The saturation field of the spin-1 Ising–Heisenberg comb with single-ion anisotropy and biquadratic exchange

Each cell n ∈ ℤ has spins aₙ and bₙ of length 1 (ħ = 1), and

H = H₀ − h Sᶻ_total, with H₀ = Σₙ [aᶻₙaᶻₙ₊₁ + 0.5 aₙ·bₙ − 0.5 [(aᶻₙ)² + (bᶻₙ)²] + 0.2 (aₙ·aₙ₊₁)²].

Bracket h_sat, the least h at which the polarized state is a ground state.

Bounds and percentage ranges are rounded outwards (lower ends down, upper ends up), but values after ≈ are rounded to the nearest. Excesses come from the printed numbers.

The polarized state has ⟨H₀⟩ = 1 + 0.5 × 1 − 2 × 0.5 × 1 + 0.2 × 1 = 0.7 per cell. A magnon (one spin lowered by a step) of momentum k costs an eigenvalue of h + T, where the Hermitian matrix T has

T_aa = −2, T_bb = 0, T_ab = 0.5.

At every k, det(h + T) = h² − 2h − 0.25. The largest root in h is the same at every k (a flat band). Below it a magnon lowers the energy, so h_sat ≥ h₁ = (2 + √5)/2 ≈ 2.11803.

N magnons that change H₀ by E prove h_sat ≥ −E/N. A site named twice is lowered twice. On Bloch sums of the magnon pairs a₁a₁, a₁b₁, a₁a₂ and b₁b₁ with momentum π, H₀ changes by [[−5, 0.5, 0, 0], [0.5, −1.5, 0, 0.5], [0, 0, −2.8, 0], [0, 0.5, 0, −1]], with lowest level at most −5.0712, so h_sat ≥ 2.5356, above h₁. Each row below limits the span from the first magnon to the last, in sites ordered a₁, b₁, a₂, …, which cramps the larger N.

N | greatest span | states | momentum | mean span | h_sat ≥ | above h₁?
2 | 48 | 98 | π | 0.02 | 2.53561 | yes
3 | 24 | 648 | 0 | 13.5 | 2.39222 | yes
4 | 12 | 860 | 0 | 7.7 | 2.51015 | yes
5 | 8 | 756 | π | 7.9 | 2.29692 | yes
6 | 6 | 432 | π | 5.6 | 1.80892 | no

The two magnons favour a₁a₁ (98%) and a₁b₁ (2.0%).

From above, H is the sum of the translates of

K = aᶻ₁aᶻ₂ + (1/2) a₁·b₁ − (1/4) [(aᶻ₁)² + (aᶻ₂)²] − (1/2) (bᶻ₁)² + (1/5) (a₁·a₂)² − h[(1/2) (aᶻ₁ + aᶻ₂) + bᶻ₁],

whose polarized state lies below all its states with 1, 2, 3 and 4 magnons beyond h ≈ 2.686, 2.91903, 1.255 and 1.004 respectively (no larger number needs more than the highest of these), so h_sat ≤ 2.920. Adding to K the best terms that cancel between translates gives 2.53562.

So 2.53561 ≤ h_sat ≤ 2.53562, which exceeds h₁ by 19.7 to 19.8%. The lower bound comes from the row with N = 2 and greatest span 48, and the upper from K with the best terms added, by separate certificates that are not printed.

With coupling g on (aₙ·aₙ₊₁)², and 2, 3 and 4 magnons kept within spans of only 32, 16 and 10 sites, which can understate or hide their binding:

g | h₁ | reached at | from 2 to 4 magnons | best upper bound on a₁…b₃
each of 0.1, 0.3, 0.4, 0.6 and 0.8 | (2 + √5)/2 ≈ 2.1180 | every k | 2.5356 (N = 2) | 2.5357